Bound states of a network with five attractive vertices and four leads

The wires are AD, BD, CE, DE, EF of length 1; AB, AC, BF of length 2; CF of length 3. Half-infinite leads start at B, D (two of them) and E. A continuous ψ has the energy ∫ψ′² + Σαψ(vertex)², with α = −2 at B, C, D, E and F; α = 0 at A. Count the levels λ = −κ² below the continuum, and bound them.

Bounds on λ and κ are rounded outwards (lower ones down, upper ones up), and for the supersolution κ coth κℓ is rounded down and κ/sinh κℓ up. Percentages and factors come from the printed bounds, and are rounded up.

For given vertex values, named after the vertices, the least energy is approached with ψ linear on the wires and nearly constant on the leads:

2A² − C²/6 + D² + E² − F²/6 − AB − AC − 2AD − 2BD − BF − 2CE − 2CF/3 − 2DE − 2EF
= 2(A − B/4 − C/4 − D/2)² − (1/8)(B + C + 10D + 4F)² − (1/6)(C − 6D + 6E − F)² + 19(D − 7E/19 + 6F/19)² + (84/19)(E + F/21)² + (2/21)F².

With two negative squares, there are exactly two negative levels.

Cutting every wire at its midpoint lowers all levels, and forcing ψ = 0 at a vertex's neighbours raises the lowest. Either way, each attractive vertex is left at the centre of a star, whose κ solves one equation.

vertex | cut star | pinned star
B | κ[1 + tanh(κ/2) + 2 tanh(κ)] = 2, κ ≤ 0.758 | unbound: Σ1/ℓ = 2 ≥ 2
C, F | κ[tanh(κ/2) + tanh(κ) + tanh(3κ/2)] = 2, κ ≤ 0.96 | κ[coth(κ) + coth(2κ) + coth(3κ)] = 2, κ ≥ 0.293
D | κ[2 + 3 tanh(κ/2)] = 2, κ ≤ 0.673 | unbound: Σ1/ℓ = 3 ≥ 2
E | κ[1 + 3 tanh(κ/2)] = 2, κ ≤ 0.889 | unbound: Σ1/ℓ = 3 ≥ 2

So −0.922 ≤ λ₁ ≤ −0.0858.

For given vertex values, the least energy plus κ²∫ψ² is a quadratic form. Its matrix Q has the diagonal α + κ×(leads) + Σκ coth κℓ and the off-diagonals −κ/sinh κℓ. At κ = 0.85, (κ coth κℓ, κ/sinh κℓ) is (1.229, 0.890) for ℓ = 1; (0.908, 0.322) for ℓ = 2; (0.860, 0.134) for ℓ = 3. Rounded down and applied to (27, 42, 100, 41, 86, 104), Q gives

A: 3.045×27 − 0.322×(42 + 100) − 0.890×41 = 0.001
B: 1.895×42 − 0.322×(27 + 104) − 0.890×41 = 0.918
C: 0.997×100 − 0.322×27 − 0.890×86 − 0.134×104 = 0.53
D: 3.387×41 − 0.890×(27 + 42 + 86) = 0.917
E: 2.537×86 − 0.890×(100 + 41 + 104) = 0.132
F: 0.997×104 − 0.322×42 − 0.134×100 − 0.890×86 = 0.224

Such a positive vector with no negative row (a supersolution) makes Q positive semidefinite, so λ₁ ≥ −0.7225. In general Q has one negative pivot for each level below −κ². Take the pivots from A to F.

At κ = 0.847 they are 3.04, 1.85, 0.957, 2.58, 1.32, 0.00032, and at 0.846 the negative one is F's −0.0090, so −0.7175 ≤ λ₁ ≤ −0.7157.
At κ = 0.387 they are 2.24, 0.537, 0.0093, −18.0, 0.066, 0.643, and at 0.386 the negative ones are D's −22 and E's −0.023, so −0.14977 ≤ λ₂ ≤ −0.14899.

Against those upper bounds, κ² of the deepest cut stars overstates the binding energies by at most 29% and a factor of 6.2, and the supersolution, with κ set just above the numerical ground state's, overstates the first by at most 0.96%.

With R the inverse of the zero-energy form's matrix, changing one α by −1/Rᵥᵥ makes that form singular, and a level passes through zero.

vertex | α | Rᵥᵥ | the count becomes
A | 0 | 3/2 | 3 for α < −2/3
B | −2 | −1/2 | 1 for α ≥ 0
C | −2 | 9/2 | 3 for α < −20/9 ≈ −2.22
D | −2 | 5/4 | 3 for α < −14/5
E | −2 | 1/4 | 3 for α < −6
F | −2 | 21/2 | 3 for α < −44/21 ≈ −2.10